TE gap above band 4 of a centred rectangular photonic crystal of square holes, with plane group cm

Light in the plane of an infinite crystal obeys −∇·(∇H/ε) = (2πν)² H, for the field perpendicular to the plane, where ν is 1 over the vacuum wavelength. The cell is spanned by perpendicular vectors of lengths 1 and 1.25, with the extra translation (1/2, 1/2). With centres in fractional coordinates, ε = 1 in a square of side 0.44 (parallel to the axes) centred at (0, 0.4); ε = 1 in a square of side 0.34 (parallel to the axes) centred at (0, 0.8); and ε = 12 elsewhere. Bound max ν₄(k) and min ν₅(k) over the Brillouin zone.

Bounds, including that on |k|, are rounded outwards (lower ones down, upper ones up). So are the percentages that bound gap/midgap, which come from the printed bounds on ν.

Wave vectors are listed in the reciprocal basis, so exp(2πi G·r) is periodic for integers G = (h, j) with h + j even, and |G|² = h² + 0.64j². The squares fill f = 2×0.44²/1.25 ≈ 0.30976 and 2×0.34²/1.25 ≈ 0.18496 of the cell. So 1/ε has mean 0.5368 and Fourier coefficients (11/12) × Σ f F S, where F is the product of sin x/x at x = π × side × each Cartesian component of G, and S is the mean of exp(−2πi G·r) over the centres. These are the first few, with each entry calculated from unrounded values:

G | G² | F | S | coefficient
(1, 1) | 1.64 | 0.574, 0.724 | −0.809 − 0.588i, 0.309 + 0.951i | −0.0940 + 0.0209i
(0, 2) | 2.56 | 0.362, 0.580 | 0.309 + 0.951i, −0.809 + 0.588i | −0.0477 + 0.1556i
(2, 0) | 4 | 0.133, 0.395 | 1, 1 | 0.1048
(2, 2) | 6.56 | 0.048, 0.229 | 0.309 + 0.951i, −0.809 + 0.588i | −0.0272 + 0.0359i
(1, 3) | 6.76 | −0.037, 0.175 | 0.309 − 0.951i, −0.809 − 0.588i | −0.0273 − 0.0073i
(3, 1) | 9.64 | −0.165, −0.017 | −0.809 − 0.588i, 0.309 + 0.951i | 0.0369 + 0.0247i
(0, 4) | 10.24 | −0.217, −0.080 | −0.809 + 0.588i, 0.309 − 0.951i | 0.0456 − 0.0233i

Write [g] for a function's matrix in the kept plane waves. Ritz's method, with [1/ε], gives upper bounds. By Cauchy–Schwarz, multiplication by a positive g is at least the operator that is [1/g]⁻¹ on those waves and 0 on the rest. Apply that to g = 1/ε − 1/c, with a constant c > 12. The omitted waves then decouple and see ε = c. So replacing [1/ε] by 1/c + [1/g]⁻¹ gives lower bounds, so long as each omitted wave has |k + G|² ≥ cν².

Symmetry and time reversal leave 1/4 of the zone, a quadrilateral with corners Γ = (0, 0), (0, 1), (41/50, 0) and (9/50, 1). There |k| ≤ 0.820, so c = (least omitted |G| − 0.820)²/0.81², rounded down, serves up to ν = 0.81. The usual inverse rule, [ε]⁻¹, is the limit c → ∞, which has no such guarantee. Where a coarse search puts the edges:

waves | next G² | c | ν₄ at about (0.410, 0) | ν₅ at about (0.295, 0.500) | ν₅ by the inverse rule | time
21 | 10.24 | 8.63 | ≤ 0.832, no lower bound | ≤ 0.904, no lower bound | 0.675 | 4 ms
59 | 30.76 | 34 | [0.589, 0.677] | [0.689, 0.803] | 0.704 | 11 ms
199 | 102.44 | 131 | [0.603, 0.641] | [0.713, 0.765] | 0.715 | 0.1 s
593 | 305.96 | 423 | [0.608, 0.629] | [0.721, 0.749] | 0.721 | 2.6 s

With 593 waves, the symmetry points and corners have:

k | vacuum ν² | ν₄ | ν₅
Γ | 0, 41/25 (×4) | [0.572, 0.596] | [0.769, 0.800]
(1/2, 1/2) | 0.41 (×2), 1.69 (×2), 2.41 (×2) | [0.597, 0.619] | [0.728, 0.759]
(0, 1) | 16/25 (×2), 1 (×2), 89/25 (×4) | [0.553, 0.576] | [0.764, 0.790]
(41/50, 0) | 0.67 (×3), 1.39, 3.23 (×2) | [0.571, 0.595] | [0.748, 0.774]

The quadratic form is convex in k. So on a triangle, the top Ritz value in the centre's four lowest states is greatest at a corner, and bounds ν₄ from above. Five triangles give ν₄ ≤ 0.690:

corners | its ν there
Γ, (0, 1), (9/100, 1/2) | 0.690, 0.587, 0.591
Γ, (1/2, 1/2), (9/100, 1/2) | 0.635, 0.650, 0.603
Γ, (41/50, 0), (1/2, 1/2) | 0.672, 0.684, 0.636
(9/100, 1/2), (0, 1), (9/50, 1) | 0.601, 0.578, 0.597
(9/100, 1/2), (1/2, 1/2), (9/50, 1) | 0.595, 0.659, 0.613

For ν₅, take the lower-bound form, replace it by its tangent in k at the centre, and add a large penalty, of rank four, on its own four lowest states there. The least eigenvalue is then at most ν₅², and concave in k, so it's least at a corner. Five triangles give ν₅ ≥ 0.657:

corners | its ν there
Γ, (0, 1), (9/100, 1/2) | 0.672, 0.720, 0.723
Γ, (41/100, 0), (1/2, 1/2) | 0.715, 0.729, 0.691
Γ, (1/2, 1/2), (9/50, 1) | 0.657, 0.699, 0.699
(9/100, 1/2), (0, 1), (9/50, 1) | 0.696, 0.760, 0.743
(41/100, 0), (41/50, 0), (1/2, 1/2) | 0.718, 0.714, 0.706

Now bisect the worst cell repeatedly, each half keeping its parent's bound if that is better.

triangles | max ν₄ ≤ | min ν₅ ≥ | gap/midgap ≥ | time
2 + 2 | 0.777 | 0.569 | not proved | 2.2 s
5 + 5 | 0.690 | 0.657 | not proved | 7.7 s
20 + 20 | 0.635 | 0.711 | 11.2% | 35 s
80 + 80 | 0.632 | 0.720 | 13.0% | 130 s

So 0.632 < ν < 0.720 has no TE mode. Conversely ν₄ ≥ 0.608 at (23/40, 1/16) and ν₅ ≤ 0.749 at about (0.295, 0.500), which encloses both edges and limits the ratio to 20.8%. Before rounding, the cutoff's uncertainty in those two levels makes up 94% of the enclosures' combined width. The Ritz states of ν₄ at (23/40, 1/16) and ν₅ at (0, 1/2) hold 87% and 69% of their electric energy where ε = 12.

With 295 waves and other sizes:

side | max ν₄ | min ν₅
0.38, 0.28 | [0.539, 0.566] | [0.617, 0.656]
0.42, 0.32 | [0.581, 0.611] | [0.680, 0.726]
0.46, 0.36 | [0.634, 0.671] | [0.751, 0.796]
0.5, 0.4 | [0.672, 0.781] | [0.826, 0.880]

Raising ε anywhere lowers every frequency, so 0.671 < ν < 0.68 stays free of TE modes even if each side errs independently by up to 0.02.